Slicing a valley into transverse oscillators

(a) A particle in two dimensions has H = −∇² + V with V = 3x⁴ − 2x + (y − x²)² (ħ²/2m = 1). E₀ is its lowest energy. Bound E₀ from below by solving for y at fixed x, and from above by a trial state.
(b) As in (a), with V = 3x⁴ − 3x + (y − x²)².
(c) As in (a), with V = 3x⁴ − 4x + (y − x²)².

Bounds are rounded outwards (lower ones down, upper ones up). Gaps and percentages come from the rounded numbers as printed.

(a) At fixed x the y oscillator has energy at least 1. So E₀ is at least the lowest level of a particle on the line, for which now V = 3x⁴ − 2x + 1. For real W(x), integrating ‖ψ′ + Wψ‖² by parts gives H = A†A + U, with A = d/dx + W and U = V + W′ − W². As A†A ≥ 0, E₀ ≥ inf U, and a number lies under U if the difference can be written with no negative term.

With W = ax², U = (3 − a²)x⁴ + (2a − 2)x + 1, and inf U is largest near a = 1.00. For W = x²,
  W′ = 2x and W² = x⁴
  U = 2x⁴ + 1
  U − 1 = 2x⁴ ≥ 0
so E₀ ≥ 1.

With W = bx + a, U = 3x⁴ − b²x² − (2ab + 2)x − a² + b + 1, and inf U is largest near a = −0.612 and b = 1.63. For W = 8x/5 − 3/5,
  W′ = 8/5 and W² = 64x²/25 − 48x/25 + 9/25
  U = 3x⁴ − 64x²/25 − 2x/25 + 56/25
  U − 8/5 = 3x⁴ − 64x²/25 − 2x/25 + 16/25 = 3(x² − 9/20)² + (7/50)(x − 2/7)² + 59/2800 ≥ 0
so E₀ ≥ 8/5 = 1.6.

With W = kx² + bx + a, U = (3 − k²)x⁴ − 2bkx³ − (2ak + b²)x² + (−2ab + 2k − 2)x − a² + b + 1, and inf U is largest near a = −0.452, b = 1.34 and k = 0.648. For W = x²/2 + 3x/2 − 1/2,
  W′ = x + 3/2 and W² = x⁴/4 + 3x³/2 + 7x²/4 − 3x/2 + 1/4
  U = 11x⁴/4 − 3x³/2 − 7x²/4 + x/2 + 9/4
  U − 11/6 = 11x⁴/4 − 3x³/2 − 7x²/4 + x/2 + 5/12 = (11/4)(x² − 3x/11 − 3/8)² + (3/92)(x − 23/24)² + 305x²/4048 ≥ 0
so E₀ ≥ 11/6 > 1.83.

Upper bound, in the plane. Under ψ², let x and y − κx² be independent Gaussians with variances α and β, and means x₀ and 0. The Gaussian has ⟨H⟩ = 1/(4α) + 1/(4β) + κ²(x₀² + α)/β + 3x₀⁴ + 18x₀²α + 9α² − 2x₀ + β + (1 − κ)²(x₀⁴ + 6x₀²α + 3α²), and α = 1/5, β = 3/5, κ = 3/10 and x₀ = 1/5 give E₀ ≤ 5/4 + 5/12 + 9/250 + 68/625 + 3/5 + 2597/31250 < 2.50.

So 1.83 ≤ E₀ ≤ 2.50, a gap of 21% of the zero-point energy (3.21). Numerically (uncertified) E₀ ≈ 2.384. On the same scale the lower bounds 1.00, 1.60 and 1.83 miss it by 43%, 24% and 17%, and the upper by 3.6%. The problem on the line has its level near 2.281, so slicing causes 19% of the best lower bound's miss.

(b) At fixed x the y oscillator has energy at least 1. So E₀ is at least the lowest level of a particle on the line, for which now V = 3x⁴ − 3x + 1.

With W = ax², U = (3 − a²)x⁴ + (2a − 3)x + 1, and inf U is largest near a = 1.50. For W = 3x²/2,
  W′ = 3x and W² = 9x⁴/4
  U = 3x⁴/4 + 1
  U − 1 = 3x⁴/4 ≥ 0
so E₀ ≥ 1.

With W = kx² + bx + a, U = (3 − k²)x⁴ − 2bkx³ − (2ak + b²)x² + (−2ab + 2k − 3)x − a² + b + 1, and inf U is largest near a = −0.664, b = 1.24 and k = 0.923. For W = x² + 9x/8 − 5/8,
  W′ = 2x + 9/8 and W² = x⁴ + 9x³/4 + x²/64 − 45x/32 + 25/64
  U = 2x⁴ − 9x³/4 − x²/64 + 13x/32 + 111/64
  U − 33/20 = 2x⁴ − 9x³/4 − x²/64 + 13x/32 + 27/320 = 2(x² − 9x/16 − 1/5)² + (7/64)(x − 1/5)² + 27x²/640 ≥ 0
so E₀ ≥ 33/20 = 1.65.

Upper bound, in the plane. The Gaussian has ⟨H⟩ = 1/(4α) + 1/(4β) + κ²(x₀² + α)/β + 3x₀⁴ + 18x₀²α + 9α² − 3x₀ + β + (1 − κ)²(x₀⁴ + 6x₀²α + 3α²), and α = 1/5, β = 1/2, κ = 3/10 and x₀ = 3/10 give E₀ ≤ 5/4 + 1/2 + 261/5000 − 1917/10000 + 1/2 + 115689/1000000 < 2.23.

So 1.65 ≤ E₀ ≤ 2.23, a gap of 16% of the zero-point energy (3.52). Numerically (uncertified) E₀ ≈ 2.106. On the same scale the lower bounds 1.00 and 1.65 miss it by 31% and 13%, and the upper by 3.5%. The problem on the line has its level near 1.983, so slicing causes 27% of the best lower bound's miss.

(c) At fixed x the y oscillator has energy at least 1. So E₀ is at least the lowest level of a particle on the line, for which now V = 3x⁴ − 4x + 1.

With W = ax², U = (3 − a²)x⁴ + (2a − 4)x + 1, and inf U is largest near a = 1.65. For W = 3x²/2,
  W′ = 3x and W² = 9x⁴/4
  U = 3x⁴/4 − x + 1
  U − 19/40 = 3x⁴/4 − x + 21/40 = (3/4)(x² − 1/2)² + (3/4)(x − 2/3)² + 1/240 ≥ 0
so E₀ ≥ 19/40 > 0.47.

With W = kx² + bx + a, U = (3 − k²)x⁴ − 2bkx³ − (2ak + b²)x² + (−2ab + 2k − 4)x − a² + b + 1, and inf U is largest near a = −0.875, b = 1.17 and k = 1.12. For W = 6x²/5 + x − 4/5,
  W′ = 12x/5 + 1 and W² = 36x⁴/25 + 12x³/5 − 23x²/25 − 8x/5 + 16/25
  U = 39x⁴/25 − 12x³/5 + 23x²/25 + 34/25
  U − 842/625 = 39x⁴/25 − 12x³/5 + 23x²/25 + 8/625 = (x − 4/5)²[(39/25)(x + 2/65)² + 1/8125] + (46/625)(x − 2/5)² ≥ 0
so E₀ ≥ 842/625 > 1.34.

Upper bound, in the plane. The Gaussian has ⟨H⟩ = 1/(4α) + 1/(4β) + κ²(x₀² + α)/β + 3x₀⁴ + 18x₀²α + 9α² − 4x₀ + β + (1 − κ)²(x₀⁴ + 6x₀²α + 3α²), and α = 1/5, β = 3/5, κ = 2/5 and x₀ = 2/5 give E₀ ≤ 5/4 + 5/12 + 12/125 − 367/625 + 3/5 + 1899/15625 = 88922/46875 < 1.90.

So 1.34 ≤ E₀ ≤ 1.90, a gap of 15% of the zero-point energy (3.81). Numerically (uncertified) E₀ ≈ 1.733. On the same scale the lower bounds 0.47 and 1.34 miss it by 33% and 10%, and the upper by 4.4%. The problem on the line has its level near 1.587, so slicing causes 37% of the best lower bound's miss.